Freezing one spin at a time: a lower bound for a C₁₁H₁₁ cation with one hexagon in the Hubbard model

The neutral parent is C₁₁H₁₁, with the SMILES [CH2]c1ccccc1C(=C)C=C. Its 11 carbons, numbered in that order, have one π orbital each, and the 11 bonds are 1–2–…–9, 10–11, 2–7 and 8–10. The Hamiltonian is H = −t Σ hᵢⱼ + U Σ nᵢ↑nᵢ↓, where hᵢⱼ = Σσ (c†ᵢσ cⱼσ + h.c.) hops along a bond. Here t = 1 and U = 2, so energies are in units of t.

We bound E₀, the lowest energy of this finite lattice model with 10 π electrons, from below using only 11×11 matrices.

Bounds are rounded outwards (lower ones down, upper ones up), unless marked “about”. Gaps and percentages come from the printed numbers.

The Hückel levels are ±2.282, ±1.697, ±1.254, ±1, ±0.582 and 0, so 10 free electrons close a shell below a gap of 0.582. Minimizing the one-body part and the interaction separately gives about −13.63. From above, the best determinant found, which breaks spin symmetry with |n↑ − n↓| up to 0.54, gives −9.046 and a Lanczos vector of spin 0 over 213,444 determinants gives E₀ ≤ −9.829, a correlation energy of 0.783.

Every multiplet has a state with five electrons of each spin. Write H = H↑ + H↓, where H↑ has the up spins' one-body terms and half of the interaction. The down electrons don't move in H↑ (a Falicov–Kimball model), so its minimum is found by freezing them on five atoms, raising those by 1, and filling the lowest five levels. H↓ has the same minimum. There are 462 patterns, and all were bounded in interval arithmetic in 0.04 s. These are the lowest eight and the highest two. A bond is cut if just one of its ends holds a frozen electron.

frozen on | equivalent patterns | bonds cut | moving electrons there | energy ≥
{1, 3, 5, 7, 9} | 1 | 9 | 1.22 | −5.2302
{1, 3, 5, 9, 10} | 1 | 8 | 1.21 | −5.2158
{1, 3, 7, 9, 10} | 1 | 9 | 1.21 | −5.2149
{1, 5, 7, 9, 10} | 1 | 9 | 1.23 | −5.2017
{1, 3, 5, 7, 11} | 1 | 9 | 1.25 | −5.1872
{1, 3, 5, 9, 11} | 1 | 7 | 1.27 | −5.1634
{1, 3, 5, 8, 11} | 1 | 9 | 1.26 | −5.1591
{1, 3, 7, 9, 11} | 1 | 8 | 1.30 | −5.1536
{2, 6, 8, 10, 11} | 1 | 7 | not unique | −4.6249
{2, 4, 8, 10, 11} | 1 | 7 | not unique | −4.6200

With {1, 3, 5, 7, 9} frozen, the filled levels are −1.904, −1.461, −0.858, −0.712 and −0.294, and the next is 1.000. Before rounding, the filled levels add up to the table's first energy, so E₀ ≥ 2×(−5.2302) = −10.4604. That closes 83% of the distance from −13.63 to the upper bound and leaves 81% of the correlation energy.

Nothing yet makes the frozen and the moving electrons share one density, as the two spins do at Sᶻ = 0 in any multiplet. Adding Σ wᵢ(nᵢ↑ − nᵢ↓) to H↑ and subtracting it from H↓ leaves H unchanged, and keeps the halves mirror images. A moving electron now pays wᵢ and a frozen one −wᵢ. The table gives densities per spin and atom for the pattern above, each rounded on its own, and tuned values of w, with w₁ = 0.

atom | frozen | moving | trial state | w
1 | 1 | 0.15 | 0.36 | 0
2 | 0 | 0.65 | 0.46 | 0.17
3 | 1 | 0.27 | 0.45 | 0.12
4 | 0 | 0.69 | 0.47 | 0.14
5 | 1 | 0.29 | 0.44 | 0.11
6 | 0 | 0.70 | 0.47 | 0.14
7 | 1 | 0.30 | 0.43 | 0.12
8 | 0 | 0.65 | 0.47 | 0.14
9 | 1 | 0.20 | 0.45 | 0.06
10 | 0 | 0.48 | 0.50 | 0.14
11 | 0 | 0.60 | 0.49 | 0.1

lowest patterns now | bonds cut | filled levels' sum ≥ | Σw over the pattern | energy ≥
{3, 5, 7, 9, 10} | 10 | −4.4801 | 0.55 | −5.0301
{1, 3, 7, 9, 10} | 9 | −4.5889 | 0.44 | −5.0289
{1, 3, 5, 7, 10} | 10 | −4.5376 | 0.49 | −5.0276
{1, 4, 6, 8, 11} | 9 | −4.5063 | 0.52 | −5.0263
{2, 3, 5, 9, 10} | 8 | −4.4261 | 0.6 | −5.0261
{2, 5, 7, 9, 10} | 9 | −4.4234 | 0.6 | −5.0234

So E₀ ≥ 2×(−5.0301) = −10.0602, and the gap shrinks by 63%, to 30% of the correlation energy. For other U and electron numbers N the same steps give:

U | N | a lowest pattern at w = 0 | bonds cut | E₀ ≥ | with tuned w | E₀ ≤ (determinant)
−4 | 10 | {2, 4, 6, 8, 11} | 11 | −27.274 | −27.006 | −25.097
0.5 | 10 | {1, 3, 5, 7, 9} | 9 | −12.687 | −12.551 | −12.470
4 | 10 | {1, 3, 5, 9, 10} | 8 | −8.547 | −8.057 | −5.954
8 | 10 | {1, 3, 5, 9, 10} | 8 | −6.612 | −6.131 | −3.751
16 | 10 | {1, 3, 5, 9, 11} | 7 | −5.209 | −4.780 | −2.750
2 | 8 | {1, 9, 10, 11} | 3 | −11.059 | −10.330 | −9.418
2 | 12 | {2, 4, 6, 8, 10, 11} | 9 | −8.461 | −8.061 | −7.046